Casimir bounds for spins 1/2 and 1 on a 7-site fragment of the face-centred cubic lattice

Sites 1, 6 have spin s = 1; sites 2, 3, 4, 5, 7 have spin s = 1/2. H = Σ J Sᵢ·Sⱼ over 13 bonds:
J = 4 on 1–2, 1–3, 1–4, 1–5, 2–6, 3–6, 4–6, 5–6
J = 1 on 1–6, 2–4, 3–5, 3–7, 5–7
Bound E₀, the lowest of its 288 energies, by splitting H into solvable pieces.

Bounds are rounded outwards (lower ones down, upper ones up). Gaps, the slack and its shares come from the printed numbers.

If H is a sum of pieces, E₀ is at least the sum of their lowest eigenvalues. S(A) sums the spins on the sites A, so S(A)² = Σ s(s+1) + 2Σ Sᵢ·Sⱼ. Two such spins of sizes a and b, coupled to c (written a ⊗ b → c), have S(A)·S(B) = [c(c+1) − a(a+1) − b(b+1)]/2. Images are under the 8 symmetries generated by (2 4), (3 5) and (1 6).

Minimizing each bond, E₀ ≥ −8×4×(1/2)×(1 + 1) − 1×(1 + 1) − 4×(1/2)×(1/2 + 1) = −37. That would need S₁·S(2…6) = −4×1 − 2 = −6, below its minimum −4.

A star is a site with some of its neighbours. A linear program shares the couplings among stars:
  0.5 S₁·S(2…6) ≥ −0.5×1×(3 + 1) = −2; likewise S₆·S(1…5)
  2.5 S₁·S(2,3,4,5) ≥ −2.5×1×(2 + 1) = −7.5; likewise S₆·S(2,3,4,5)
  0.5 S₃·S(1,5,6,7) ≥ −0.5×(1/2)×(3 + 1) = −1; likewise S₅·S(1,3,6,7)
  0.5 S₂·S(1,4,6) ≥ −0.5×(1/2)×(5/2 + 1) = −0.875; likewise S₄·S(1,2,6)
  0.5 S₃·S(1,6,7) ≥ −0.5×(1/2)×(5/2 + 1) = −0.875; likewise S₅·S(1,6,7)
  0.5 S₂·S(1,6) ≥ −0.5×(1/2)×(2 + 1) = −0.75; likewise S₄·S(1,6)
Pairs in several pieces get their full J: 2.5 + 3×0.5 = 4 on 1–2, 1–3; 2×0.5 = 1 on 1–6, 2–4, 3–5, 3–7 (and pairs equivalent by symmetry). So E₀ ≥ −2×2 − 2×7.5 − 2×1 − 2×0.875 − 2×0.875 − 2×0.75 = −26. No weights do better: ⟨Sᵢ·Sⱼ⟩ = −0.75 on 1–2, 1–3, 1–4, 1–5, 2–6, 3–6, 4–6, 5–6; −1 on 1–6; −0.25 on 2–4, 3–5, 3–7, 5–7 obeys all such inequalities at this energy. But it makes S(1,2,4,6)² = 5.5 + 2×(−4×0.75 − 1 − 0.25) = −3, below its minimum 0.

Adding triangles and tetrahedra:
  3 S₁·S(2,3,4,5) ≥ −3×1×(2 + 1) = −9; likewise S₆·S(2,3,4,5)
  0.5 S(1,2,4,6)² ≥ 0
  S₃·S(1,6) ≥ −(1/2)×(2 + 1) = −1.5; likewise S₅·S(1,6)
  0.5 S(3,5,7)² ≥ 0.5×(1/2)×(3/2) = 0.375
Pairs in several pieces get their full J: 3 + 1 = 4 on 1–2, 1–3 (and pairs equivalent by symmetry). Subtract the squares' s(s+1) terms, 1×2 + 2.5×0.75 = 3.875. So E₀ ≥ −2×9 − 2×1.5 + 0.375 − 3.875 = −24.5. Bicliques such as S(1,6)·S(2,3,4,5) gain nothing.

S(A)², S(B)² and S(A)·S(B) commute, so mixed pieces are solvable too, bonded or not:
  S(3,5)·S(1,6,7) + 0.5 S(3,5)² is least at 1 ⊗ 5/2 → 3/2: (−3.5) + 0.5×2 = −2.5
  4 S(1,6)·S(2,4) + 0.5 S(1,6)² + 0.5 S(2,4)² is least at 2 ⊗ 1 → 1: 4×(−3) + 0.5×6 + 0.5×2 = −8
  3 S₃·S(1,6) ≥ −3×(1/2)×(2 + 1) = −4.5; likewise S₅·S(1,6)
Pairs in several pieces get their full J: 3 + 1 = 4 on 1–3 (and pairs equivalent by symmetry). Subtract the squares' s(s+1) terms, 2×0.75 + 1×2 = 3.5. So E₀ ≥ −2.5 − 8 − 2×4.5 − 3.5 = −23.

Any state's mean energy bounds E₀ from above. A collinear state with 2, 3, 4, 5 down frustrates 1–6, 2–4, 3–5 and gives −8×2 − 2×0.25 + 2×0.25 + 1 = −15. In a coupled state Sᵢ acts as gᵢS(A) (projection theorem), with g = 1 at first. Joining A to B adds the energy K times the product S(A)·S(B), where K = Σ J gᵢgⱼ over the bonds between them:
  Align S(1,6) to 2: g = 1/2, inner bonds 1×1 = 1.
  Align S(2,3,4,5) to 2: g = 1/4, inner bonds 2×1×0.25 = 0.5.
  S(1,6) with S(2,3,4,5), 2 ⊗ 2 → 0: product (0 − 6 − 6)/2 = −6, K = 8×4×(1/4)×(1/2) = 4, energy −24.
So E₀ ≤ 1 + 0.5 − 24 = −22.5, with S = 1/2 carried by S₇.

method | certified E₀ | relative gap to −22.61158
13 bonds | ≥ −37.000 | 64%
+ 83 stars | ≥ −26.000 | 15%
+ 11 triangles and tetrahedra | ≥ −24.500 | 8.4%
+ 18 bicliques | ≥ −24.500 | 8.4%
4 pieces as above | ≥ −23.000 | 1.7%
SDP, ⟨O†O⟩ ≥ 0 for O linear in the spins (9 moments, <0.1 s) | ≥ −37.192 | 64%
SDP, O quadratic (45 moments, <0.1 s) | ≥ −22.61160 | <0.001%
collinear | ≤ −15.000 | 34%
coupled | ≤ −22.500 | 0.49%
diagonalization (blocks ≤ 24, <0.1 s) | −22.61159 to −22.61158 | 0

Uncertified ⟨Sᵢ·Sⱼ⟩, averaged over images, in the ground state (coupled state in brackets): −0.749 (−0.750) on 1–2, −0.744 (−0.750) on 1–3, 1.000 (1.000) on 1–6, 0.250 (0.250) on 2–4, 0.250 (0.250) on 3–5, −0.114 (0.000) on 3–7. The last split's slack, −22.61158 + 23 = 0.38842, divides among its pieces by how far their means in that state (from unrounded correlations) exceed their minima:
piece | mean | minimum | share with images
S(3,5)·S(1,6,7) + 0.5 S(3,5)² | −2.204 | −2.5 | 76%
3 S₃·S(1,6) | −4.464 | −4.5 | 19%
4 S(1,6)·S(2,4) + 0.5 S(1,6)² + 0.5 S(2,4)² | −7.979 | −8 | 5%

Diagonalization finds S = 1/2 for the ground state. It puts other total spins, led by 3/2, above −18.430, so at least 4.18158 higher.